The magnetization curve of the spin-(½, 1) Ising–Heisenberg sawtooth chain

Each cell n ∈ ℤ has spins aₙ and bₙ of lengths ½ and 1 (ħ = 1), and

H = H₀ − h Sᶻ_total, with H₀ = Σₙ [aᶻₙbᶻₙ + bᶻₙaᶻₙ₊₁ + 2 aₙ·aₙ₊₁].

Bound M, the ground state's Sᶻ per cell, for h ≥ 0.

Bounds on energies, M and h are rounded outwards (lower ones down, upper ones up). Widths come from the printed bounds.

Let e(h) be the ground-state energy per cell. At h = 4.5, the translates of

K = 0.75 aᶻ₁bᶻ₁ + 0.25 aᶻ₂bᶻ₂ + 0.25 bᶻ₁aᶻ₂ + 0.75 bᶻ₂aᶻ₃ + a₁·a₂ + a₂·a₃ − 1.25 aᶻ₁ − 2 aᶻ₂ − 1.25 aᶻ₃ − 2.25 bᶻ₁ − 2.25 bᶻ₂

add up to H. The lowest sectors of K begin at −3.062 for total Sᶻ = ½ (18 states), −5.531 for 3/2 (12), −5.75 for 5/2 (5) and −5.25 for 7/2 (1). So e(4.5) ≥ −5.75.

Below, L ≤ e comes in the same way from clusters of up to nine spins, with optimized weights. These are separate certificates, which are not printed, and L(4.5) = −5.625 improves on the bound from K. A matrix-product state with ⟨H₀⟩ ≤ ε and magnetization m (both rounded safely) gives e ≤ U = ε − hm, rounded up. Reversing all spins shows that M ≥ 0 for h > 0. A ground state at h is a trial state at h′, so (h′ − h)M ≤ U(h) − L(h′), and the best h′ on each side gives the last column. A cluster certificate proves M = 1.5 for h > 6.001.

h | ε | m | U | L | proved M
0 | −1.01 | 0.8681 | −1.01 | −1.067 | within ±0.96
0.5 | −1.0008 | 0.9059 | −1.4537 | −1.517 | 0.77 to 0.99
1 | −0.9754 | 0.94 | −1.9154 | −1.971 | 0.84 to 1.02
1.5 | −0.9365 | 0.9712 | −2.3933 | −2.443 | 0.88 to 1.05
2 | −0.8862 | 1 | −2.8862 | −2.935 | 0.91 to 1.09
2.5 | −0.8214 | 1.0287 | −3.3931 | −3.443 | 0.95 to 1.12
3 | −0.7354 | 1.0599 | −3.9151 | −3.971 | 0.98 to 1.14
3.5 | −0.6248 | 1.0939 | −4.4534 | −4.517 | 1.01 to 1.18
4 | −0.4825 | 1.1318 | −5.0097 | −5.067 | 1.04 to 1.21
4.5 | −0.2968 | 1.1755 | −5.5865 | −5.625 | 1.07 to 1.26
5 | −0.0444 | 1.2285 | −6.1869 | −6.216 | 1.12 to 1.32
5.5 | 0.3391 | 1.3013 | −6.818 | −6.85001 | 1.20 to 1.37
6 | 1.50001 | 1.5 | −7.49999 | −7.50001 | 1.29 to 1.5
6.5 | 1.5 | 1.5 | −8.25 | −8.25 | 1.5

The trial magnetization rises at every step of this grid until it saturates.

At h = 3, the rows 1.5 and 4.5 give (−2.443 + 3.9151)/1.5 ≤ M ≤ (−3.9151 + 5.625)/1.5. That interval depends on the cluster (a run of sites in the order a₁, b₁, a₂, …) as follows.

best of up to three clusters of each length, by the sum of both L | L(1.5) | L(4.5) | M(3) | width, as a part of saturation | time
a₁b₁a₂ | −3.00001 | −6.00001 | 0.61 to 1.39 | 52% | 0.03 s
a₁…b₂ | −3.00001 | −6.00001 | 0.61 to 1.39 | 52% | 0.04 s
a₁…a₃ | −2.51 | −5.75 | 0.93 to 1.23 | 20% | 0.06 s
a₁…b₃ | −2.51 | −5.75001 | 0.93 to 1.23 | 20% | 0.08 s
a₁…a₄ | −2.50001 | −5.642 | 0.94 to 1.16 | 15% | 0.1 s
a₁…b₄ | −2.50001 | −5.642 | 0.94 to 1.16 | 15% | 0.2 s
first table (up to 9 spins) | −2.443 | −5.625 | 0.98 to 1.14 | 11% | 0.5 s

The rounded table can't prove an exactly flat plateau, but it limits how wide one can be. A state of magnetization M has ⟨H₀⟩ ≥ L + hM for every row of the first table. To be a ground state it must lie at or below every trial energy, which is possible only between the fields listed here for chosen values of M.

M | ⟨H₀⟩ ≥ | lowest h | highest h
0 | −1.067 | 0 | (−1.01 + 1.067)/0.8681 ≤ 0.07
1/2 | −1.067 | 0 | (−1.01 + 1.067)/(0.8681 − 0.5) ≤ 0.16
1 | −0.935 | (−0.935 + 1.0008)/(1 − 0.9059) ≥ 0.69 | (−0.6248 + 0.935)/(1.0939 − 1) ≤ 3.31